Three gravitating masses, 1, 1 and 1

In the 3D continuum (ħ = 1), three particles with masses 1, 1 and 1 have
H = p₁²/2 + p₂²/2 + p₃²/2 − 1/r₁₂ − 1/r₁₃ − 1/r₂₃.
E is the bottom of the spectrum at zero total momentum, with no exchange symmetry imposed.

Final and intermediate bounds are rounded outwards (lower ones down, upper ones up), with their coefficients rounded in the safe direction. Gaps come from the printed bounds.

1. Pairs. If the momentum k is conjugate to a separation r, then ak² − g/r is a hydrogen atom, so at least −g²/(4a). A sum of such terms is at least the sum of their minima. If each particle splits its kinetic energy equally among its pairs, they get a = 1/2, 1/2, 1/2, and E ≥ −(3/(1/2))/4 = −1.5.

2. Pairs at zero total momentum. Each of these momenta is conjugate to its pair's separation, and is squared using p₁ + p₂ + p₃ = 0:
k₁₂ = p₁/2 − p₂/2, k₁₂² = p₁²/2 + p₂²/2 − p₃²/4
k₁₃ = p₁/2 − p₃/2, k₁₃² = p₁²/2 − p₂²/4 + p₃²/2
k₂₃ = p₂/2 − p₃/2, k₂₃² = −p₁²/4 + p₂²/2 + p₃²/2
The kinetic energy is at least 2k₁₂²/3 + 2k₁₃²/3 + 2k₂₃²/3, term by term:
p₁²: (1/2)(2/3) + (1/2)(2/3) − (1/4)(2/3) = 1/2
p₂²: (1/2)(2/3) − (1/4)(2/3) + (1/2)(2/3) = 1/2
p₃²: −(1/4)(2/3) + (1/2)(2/3) + (1/2)(2/3) = 1/2
So E ≥ −(3/(2/3))/4 = −1.125.

3. Local energy. The positive ψ = exp(−r₁₂/2 − r₁₃/2 − r₂₃/2) cancels every 1/r, and by Barta's inequality E is at least the least value of
Hψ/ψ = −1/4 − 1/4 − 1/4 − (1/4)·cos θ₁ − (1/4)·cos θ₂ − (1/4)·cos θ₃,
where θᵢ is the triangle's angle at i. With unit vectors eᵢ along the opposite sides, taken round the triangle, Σ wᵢ cos θᵢ = w₁w₂w₃(Σ 1/wᵢ² − |Σ eᵢ/wᵢ|²)/2. Dropping the square leaves 3·(1/4)/2 = 3/8. So E ≥ −1.125.

4. A trial state. Any state's mean energy bounds E from above. Put r₁₂ = x + y, r₁₃ = x + z, r₂₃ = y + z, with volume r₁₂r₁₃r₂₃ dx dy dz. For the weight exp(−αx − βy − γz), let Π = αβγ. In units of 1/Π³, the overlap (the integral of 1) is 2(α + β + γ)(αβ + αγ + βγ) − 4Π, and the integral of 1/r₁₂ is 2α²β² + (α + β + γ)Π. By parts, ψ = e^(−F) has ⟨p²⟩ = ⟨∇²F⟩/2. Take ψ = exp(−r₁₂/2 − r₁₃/2 − r₂₃/2).
ψ² has (α, β, γ) = (2, 2, 2), Π = 8 and overlap 2·6·12 − 4·8 = 112. 1/r₁₂ gives 2·4² + 48 = 80, 1/r₁₃ gives 2·4² + 48 = 80 and 1/r₂₃ gives 2·4² + 48 = 80.
Then p₁² gives (1/2)·80 + (1/2)·80 = 80, p₂² gives (1/2)·80 + (1/2)·80 = 80 and p₃² gives (1/2)·80 + (1/2)·80 = 80. The kinetic energy is (1/2)·80 + (1/2)·80 + (1/2)·80 = 120 and the net attraction is 80 + 80 + 80 = 240.
Multiplying the exponents by λ gives ⟨H⟩ ≤ 1.07143λ² − 2.14285λ. At λ ≈ 1.0000, E ≤ −2.14285²/(4·1.07143) ≤ −1.0714.

Result: −1.125 ≤ E ≤ −1.0714. Relative to the trial state's total binding, 1.0714, the gaps are 40.0% (equal shares), 5.0% (tuned shares) and 5.0% (local energy). A large basis gives −1.0718 (uncertified), 0.0532 above the lower bound and 0.0004 below the upper.

Since ⟨k²⟩ ≥ ⟨1/r⟩², step 2 also shows that the true ground state has Σ a(⟨1/r⟩ − g/(2a))² ≤ 1.125 − 1.0714 = 0.0536. Hence
⟨1/r₁₂⟩ lies within √(0.0536/(2/3)) of 1/(2·(2/3)), so between 0.466 and 1.034; the trial state has 0.714.
⟨1/r₁₃⟩ lies within √(0.0536/(2/3)) of 1/(2·(2/3)), so between 0.466 and 1.034; the trial state has 0.714.
⟨1/r₂₃⟩ lies within √(0.0536/(2/3)) of 1/(2·(2/3)), so between 0.466 and 1.034; the trial state has 0.714.

Second case. Three particles with masses 1, 1 and 1 have
H = p₁²/2 + p₂²/2 + p₃²/2 − 1/r₁₂ − 1/r₁₃ − 2/r₂₃.

1. Pairs. If each particle splits its kinetic energy equally among its pairs, they get a = 1/2, 1/2, 1/2, and E ≥ −(2/(1/2) + 4/(1/2))/4 = −3.

2. Pairs at zero total momentum.
k₁₂ = 2p₁/3 − p₂/3, k₁₂² = 2p₁²/3 + p₂²/3 − 2p₃²/9
k₁₃ = 2p₁/3 − p₃/3, k₁₃² = 2p₁²/3 − 2p₂²/9 + p₃²/3
k₂₃ = p₂/2 − p₃/2, k₂₃² = −p₁²/4 + p₂²/2 + p₃²/2
The kinetic energy is at least 0.54k₁₂² + 0.54k₁₃² + 0.88k₂₃², term by term:
p₁²: (2/3)·0.54 + (2/3)·0.54 − (1/4)·0.88 = 1/2
p₂²: (1/3)·0.54 − (2/9)·0.54 + (1/2)·0.88 = 1/2
p₃²: −(2/9)·0.54 + (1/3)·0.54 + (1/2)·0.88 = 1/2
So E ≥ −(2/0.54 + 4/0.88)/4 = −1225/594 ≥ −2.063.

3. Local energy. The positive ψ = exp(−r₁₂/2 − r₁₃/2 − r₂₃) cancels every 1/r, and by Barta's inequality E is at least the least value of
Hψ/ψ = −1/4 − 1/4 − 1 − (1/4)·cos θ₁ − (1/2)·cos θ₂ − (1/2)·cos θ₃,
where θᵢ is the triangle's angle at i. With unit vectors eᵢ along the opposite sides, taken round the triangle, Σ wᵢ cos θᵢ = w₁w₂w₃(Σ 1/wᵢ² − |Σ eᵢ/wᵢ|²)/2. Here that vector's length is at least 4 − 2 − 2 ≥ 0, so the cosine terms are largest on a line with particle 1 in the middle, where they give 1/2 + 1/2 − 1/4 = 3/4. So E ≥ −2.25.

4. A trial state. Take ψ = exp(−3r₁₂/2 − 3r₁₃/2 − 5r₂₃/2).
ψ² has (α, β, γ) = (6, 8, 8), Π = 384 and overlap 2·22·160 − 4·384 = 5504. 1/r₁₂ gives 2·48² + 8448 = 13056, 1/r₁₃ gives 2·48² + 8448 = 13056 and 1/r₂₃ gives 2·64² + 8448 = 16640.
Then p₁² gives (3/2)·13056 + (3/2)·13056 = 39168, p₂² gives (3/2)·13056 + (5/2)·16640 = 61184 and p₃² gives (3/2)·13056 + (5/2)·16640 = 61184. The kinetic energy is (1/2)·39168 + (1/2)·61184 + (1/2)·61184 = 80768 and the net attraction is 13056 + 13056 + 2·16640 = 59392.
Multiplying the exponents by λ gives ⟨H⟩ ≤ 14.675λ² − 10.790λ. At λ ≈ 0.3676, E ≤ −10.790²/(4·14.675) ≤ −1.983.

Result: −2.063 ≤ E ≤ −1.983. Relative to the trial state's total binding, 1.983, the gaps are 51.3% (equal shares), 4.0% (tuned shares) and 13.5% (local energy). A large basis gives −1.986 (uncertified).

Since ⟨k²⟩ ≥ ⟨1/r⟩², step 2 also shows that the true ground state has Σ a(⟨1/r⟩ − g/(2a))² ≤ 2.063 − 1.983 = 0.08. Hence
⟨1/r₁₂⟩ lies within √(0.08/0.54) of 1/(2·0.54), so between 0.541 and 1.311; the trial state has 0.872.
⟨1/r₁₃⟩ lies within √(0.08/0.54) of 1/(2·0.54), so between 0.541 and 1.311; the trial state has 0.872.
⟨1/r₂₃⟩ lies within √(0.08/0.88) of 2/(2·0.88), so between 0.83 and 1.44; the trial state has 1.11.

Third case. Three particles with masses 1, 1 and 1 have
H = p₁²/2 + p₂²/2 + p₃²/2 − 1/r₁₂ − 2/r₁₃ − 2/r₂₃.

1. Pairs. If each particle splits its kinetic energy equally among its pairs, they get a = 1/2, 1/2, 1/2, and E ≥ −(1/(1/2) + 2·4/(1/2))/4 = −4.5.

2. Pairs at zero total momentum.
k₁₂ = p₁/2 − p₂/2, k₁₂² = p₁²/2 + p₂²/2 − p₃²/4
k₁₃ = 0.6p₁ − 0.4p₃, k₁₃² = 0.6p₁² − 0.24p₂² + 0.4p₃²
k₂₃ = 0.6p₂ − 0.4p₃, k₂₃² = −0.24p₁² + 0.6p₂² + 0.4p₃²
The kinetic energy is at least 22k₁₂²/49 + 75k₁₃²/98 + 75k₂₃²/98, term by term:
p₁²: (1/2)(22/49) + 0.6·(75/98) − 0.24·(75/98) = 1/2
p₂²: (1/2)(22/49) − 0.24·(75/98) + 0.6·(75/98) = 1/2
p₃²: −(1/4)(22/49) + 0.4·(75/98) + 0.4·(75/98) = 1/2
So E ≥ −(1/(22/49) + 2·4/(75/98))/4 ≥ −3.171.

3. Local energy. The positive ψ = exp(−r₁₂/2 − r₁₃ − r₂₃) cancels every 1/r, and by Barta's inequality E is at least the least value of
Hψ/ψ = −1/4 − 1 − 1 − (1/2)·cos θ₁ − (1/2)·cos θ₂ − cos θ₃,
where θᵢ is the triangle's angle at i. Dropping the square leaves ((1/2)/(1/2) + (1/2)/(1/2) + (1/2)·(1/2))/2 = 9/8. So E ≥ −3.375.

4. A trial state. Take ψ = exp(−r₁₂ − 3r₁₃/2 − 3r₂₃/2).
ψ² has (α, β, γ) = (5, 5, 6), Π = 150 and overlap 2·16·85 − 4·150 = 2120. 1/r₁₂ gives 2·25² + 2400 = 3650, 1/r₁₃ gives 2·30² + 2400 = 4200 and 1/r₂₃ gives 2·30² + 2400 = 4200.
Then p₁² gives 3650 + (3/2)·4200 = 9950, p₂² gives 3650 + (3/2)·4200 = 9950 and p₃² gives (3/2)·4200 + (3/2)·4200 = 12600. The kinetic energy is (1/2)·9950 + (1/2)·9950 + (1/2)·12600 = 16250 and the net attraction is 3650 + 2·4200 + 2·4200 = 20450.
Multiplying the exponents by λ gives ⟨H⟩ ≤ 7.6651λ² − 9.6462λ. At λ ≈ 0.6292, E ≤ −9.6462²/(4·7.6651) ≤ −3.034.

Result: −3.171 ≤ E ≤ −3.034. Relative to the trial state's total binding, 3.034, the gaps are 48.3% (equal shares), 4.5% (tuned shares) and 11.2% (local energy). A large basis gives −3.039 (uncertified).

Since ⟨k²⟩ ≥ ⟨1/r⟩², step 2 also shows that the true ground state has Σ a(⟨1/r⟩ − g/(2a))² ≤ 3.171 − 3.034 = 0.137. Hence
⟨1/r₁₂⟩ lies within √(0.137/(22/49)) of 1/(2·(22/49)), so between 0.56 and 1.67; the trial state has 1.08.
⟨1/r₁₃⟩ lies within √(0.137/(75/98)) of 2/(2·(75/98)), so between 0.88 and 1.73; the trial state has 1.25.
⟨1/r₂₃⟩ lies within √(0.137/(75/98)) of 2/(2·(75/98)), so between 0.88 and 1.73; the trial state has 1.25.